Squares of differential operators for a quartic dispersion

(a) On the line, with p = −i d/dx, let H = p⁴ + (1/2)px²p − p² + 2x⁴. Enclose E₀, the infimum of ⟨H⟩.
(b) As in (a), with H = p⁴ + (1/2)px²p − p² + 6x⁴.

Bounds are rounded outwards (lower ones down, upper ones up). Gaps and percentages come from the rounded numbers as printed.

(a) H is real, so take ψ real. Products are reduced by parts: ∫fψψ′ = −½∫f′ψ², ∫fψ′ψ″ = −½∫f′ψ′² and ∫fψψ″ = ∫(½f″ψ² − fψ′²).

The squares
  ‖ψ″ − (1/4)x²ψ + (7/8)ψ‖² = ⟨p⁴ + (1/2)px²p − (7/4)p² + (1/16)x⁴ − (7/16)x² + 17/64⟩
  (31/16)‖x²ψ − (21/62)ψ‖² = ⟨(31/16)x⁴ − (21/16)x² + 441/1984⟩
  (3/4)‖ψ′ + (3/2)xψ‖² = ⟨(3/4)p² + (27/16)x² − 9/8⟩
  (1/16)‖xψ‖² = ⟨(1/16)x²⟩
add up to ⟨H − 79/124⟩, so E₀ ≥ 79/124 > 0.637.

Mixing xψ′ into the squares does better:
  ‖ψ″ + (7/5)x²ψ + (9/5)xψ′ + (21/20)ψ‖² = ⟨p⁴ + (11/25)px²p − (39/10)p² + (49/25)x⁴ − (231/50)x² + 161/80⟩
  (1/25)‖x²ψ + (3/4)xψ′ − (1/2)ψ‖² = ⟨(9/400)px²p + (1/25)x⁴ − (13/100)x² + 1/40⟩
  (3/80)‖xψ′ + (2/3)ψ‖² = ⟨(3/80)px²p − 1/120⟩
  (29/10)‖ψ′ + (37/29)xψ‖² = ⟨(29/10)p² + (1369/290)x² − 37/10⟩
  (17/580)‖xψ‖² = ⟨(17/580)x²⟩
These add up to ⟨H − 401/240⟩, so E₀ ≥ 401/240 > 1.670.

The state e^(−2x²/3) has ⟨p⁴⟩ = 4/3, ⟨px²p⟩ = 3/4, ⟨p²⟩ = 2/3 and ⟨x⁴⟩ = 27/64, so E₀ ≤ 4/3 + 3/8 − 2/3 + 27/32 = 181/96 < 1.886.

The state (1 + x²/2)e^(−x²) has ⟨p⁴⟩ = 105/83, ⟨px²p⟩ = 273/332, ⟨p²⟩ = 55/83 and ⟨x⁴⟩ = 537/1328, so E₀ ≤ 105/83 + 273/664 − 55/83 + 537/664 = 605/332 < 1.823.

So 1.670 ≤ E₀ ≤ 1.823, a gap of 8.6% of the height above the least value of H's Weyl symbol (1.78). Numerically (uncertified) E₀ ≈ 1.7790. On the same scale the lower bounds 0.637 and 1.670 miss it by 64% and 6.1%, and the upper bounds 1.886 and 1.823 by 6.0% and 2.5%.

(b) The squares
  ‖ψ″ − (1/4)x²ψ + ψ‖² = ⟨p⁴ + (1/2)px²p − 2p² + (1/16)x⁴ − (1/2)x² + 1/2⟩
  (95/16)‖x²ψ − (28/95)ψ‖² = ⟨(95/16)x⁴ − (7/2)x² + 49/95⟩
  ‖ψ′ + 2xψ‖² = ⟨p² + 4x² − 2⟩
add up to ⟨H − 187/190⟩, so E₀ ≥ 187/190 > 0.984.

Mixing xψ′ into the squares does better:
  ‖ψ″ + (73/30)x²ψ + (23/10)xψ′ + (13/10)ψ‖² = ⟨p⁴ + (127/300)px²p − (49/10)p² + (5329/900)x⁴ − (3139/300)x² + 107/30⟩
  (71/900)‖x²ψ + (63/71)xψ′ − (27/71)ψ‖² = ⟨(441/7100)px²p + (71/900)x⁴ − (27/100)x² + 27/710⟩
  (31/2130)‖xψ′ + (7/31)ψ‖² = ⟨(31/2130)px²p − 28/11005⟩
  (39/10)‖ψ′ + (194/117)xψ‖² = ⟨(39/10)p² + (18818/1755)x² − 97/15⟩
  (19/1755)‖xψ‖² = ⟨(19/1755)x²⟩
These add up to ⟨H − 444/155⟩, so E₀ ≥ 444/155 > 2.864.

The state e^(−3x²/4) has ⟨p⁴⟩ = 27/16, ⟨px²p⟩ = 3/4, ⟨p²⟩ = 3/4 and ⟨x⁴⟩ = 1/3, so E₀ ≤ 27/16 + 3/8 − 3/4 + 2 = 53/16 < 3.313.

The state (1 − x²/5)e^(−3x²/5) has ⟨p⁴⟩ = 423/205, ⟨px²p⟩ = 131/164, ⟨p²⟩ = 35/41 and ⟨x⁴⟩ = 1475/5904, so E₀ ≤ 423/205 + 131/328 − 35/41 + 1475/984 = 3823/1230 < 3.109.

So 2.864 ≤ E₀ ≤ 3.109, a gap of 8.1% of the height above the least value of H's Weyl symbol (3.04). Numerically (uncertified) E₀ ≈ 3.0373. On the same scale the lower bounds 0.984 and 2.864 miss it by 68% and 5.7%, and the upper bounds 3.313 and 3.109 by 9.1% and 2.4%.